Six quantum particles joined as a network of 12 bonds: bounds from springs

Six distinguishable particles of mass 1, except that numbers 1 and 3 have mass 4, move in the three-dimensional continuum at zero total momentum. They are bonded along 12, 13, 15, 16, 25, 26, 34, 35, 36, 45, 46, 56, and H = Σpᵢ²/2mᵢ + Σ_bonds v(r), with ħ = 1. Bound the ground-state energy E for v = −1/r and v = r³.

Bounds are rounded outwards (lower ones down, upper ones up), and the constants in their formulas in the safe direction. Percentages come from the printed numbers.

If the kinetic energy is at least Σap², with each p conjugate to its bond, then E is at least the sum of the lowest levels e(a) of ap² + v. The naive split divides each particle's 1/2m equally among its bonds. Any springs kr²/2 on the bonds give a split that wastes nothing: if their ground state has ⟨r²⟩ = (3/2)D on a bond, then a = kD²/2 and p = Σₗ⟨rₗ·r⟩pₗ/⟨r²⟩ (optimized Hall–Post). In the tables D, a and e are rounded down in turn, and sums count each bond of a row. For k = 1 the normal modes' z = ω² solve (z − 6)(4z² − 17z + 14)(4z² − 31z + 48) = 0, and are 1.12, 2.14, 3.13, 5.61, 6, so Σω = ΣD ≈ 9.108.
bonds | naive a | D | a
12, 34 | 1/32 + 1/6 = 19/96 | 0.752075 | 0.282808
13 | 1/32 + 1/32 = 1/16 | 0.460490 | 0.106025
15, 16, 35, 36 | 1/32 + 1/10 = 21/160 | 0.651913 | 0.212495
25, 26, 45, 46 | 1/6 + 1/10 = 4/15 | 0.929715 | 0.432184
56 | 1/10 + 1/10 = 1/5 | 0.816496 | 0.333332

For v = −1/r, scaling gives e(a) = −0.25/a. The best springs obey k ∝ 1/D^(3/2), solved by iteration (0.05 s) and rounded.
bond | naive e | e at k = 1 | tuned k | D | a | e
12 (×2) | −1.2632 | −0.8840 | 0.21 | 1.6837 | 0.2976 | −0.8401
13 | −4.0000 | −2.3580 | 1 | 0.5906 | 0.1744 | −1.4335
15 (×4) | −1.9048 | −1.1765 | 0.36 | 1.1693 | 0.2461 | −1.0159
25 (×4) | −0.9375 | −0.5785 | 0.14 | 2.1829 | 0.3335 | −0.7497
56 | −1.2500 | −0.7501 | 0.21 | 1.6783 | 0.2957 | −0.8455
Summing over bonds gives E ≥ −19.1456 (naive), −11.8961 (k = 1) and −11.0216 (tuned k). Parabolas α + 2.05 kr²/2 that touch v lie above it, so envelope theory gives Σα + (3/2)Σω ≤ −14.6831 + 6.8347 × √2.05, and E ≤ −4.8972. A Gaussian with variances sD has ⟨H⟩ ≤ 1.7087/s − 7.9954/√s, so E ≤ −9.3530 at s = 0.183. Write it as exp(−ρ²/4s). Any function of this hyperradius ρ sees at most −0.45566∇² − 29.387/ρ in 15 dimensions, the operator that reproduces those terms, so E ≤ −9.6697. A sum of 50 Gaussians reaches −10.1675 (11 s).
Thus −11.0216 ≤ E ≤ −10.1675. Relative to the best upper bound, the three splits fall short by 88%, 17% and 8.4%, and the envelope misses by 52%. Tuning the springs closes 51% of the gap left at k = 1.

For v = r³, scaling gives e(a) ≥ 3.45056 a^(3/5). The best springs obey k ∝ √D, solved by iteration (0.05 s) and rounded.
bond | naive e | e at k = 1 | tuned k | D | a | e
12 (×2) | 1.305 | 1.61727 | 0.91 | 0.781708 | 0.278035 | 1.60084
13 | 0.653 | 0.89770 | 0.73 | 0.511446 | 0.095475 | 0.84299
15 (×4) | 1.020 | 1.36238 | 0.85 | 0.694311 | 0.204878 | 1.33286
25 (×4) | 1.561 | 2.08588 | 1 | 0.948507 | 0.449832 | 2.13658
56 | 1.313 | 1.78490 | 0.94 | 0.846667 | 0.336917 | 1.79640
Summing over bonds gives E ≥ 14.900 (naive), 19.71018 (k = 1) and 19.71883 (tuned k). Parabolas α + 2.78 kr²/2 that touch v lie below it, so envelope theory gives Σα + (3/2)Σω ≥ −3.654 + 13.119 × √2.78, and E ≥ 18.219. A Gaussian with variances sD has ⟨H⟩ ≤ 3.2800/s + 54.488 s^(3/2), so E ≤ 19.785 at s = 0.276. Functions of its hyperradius see at most −0.87467∇² + 0.89407 ρ³ in 15 dimensions, so E ≤ 19.766. A sum of 50 Gaussians reaches 19.748 (7.7 s).
Thus 19.71883 ≤ E ≤ 19.748. Relative to the best upper bound, the three splits fall short by 25%, 0.19% and 0.15%, and the envelope misses by 7.7%. Tuning the springs closes 23% of the gap left at k = 1.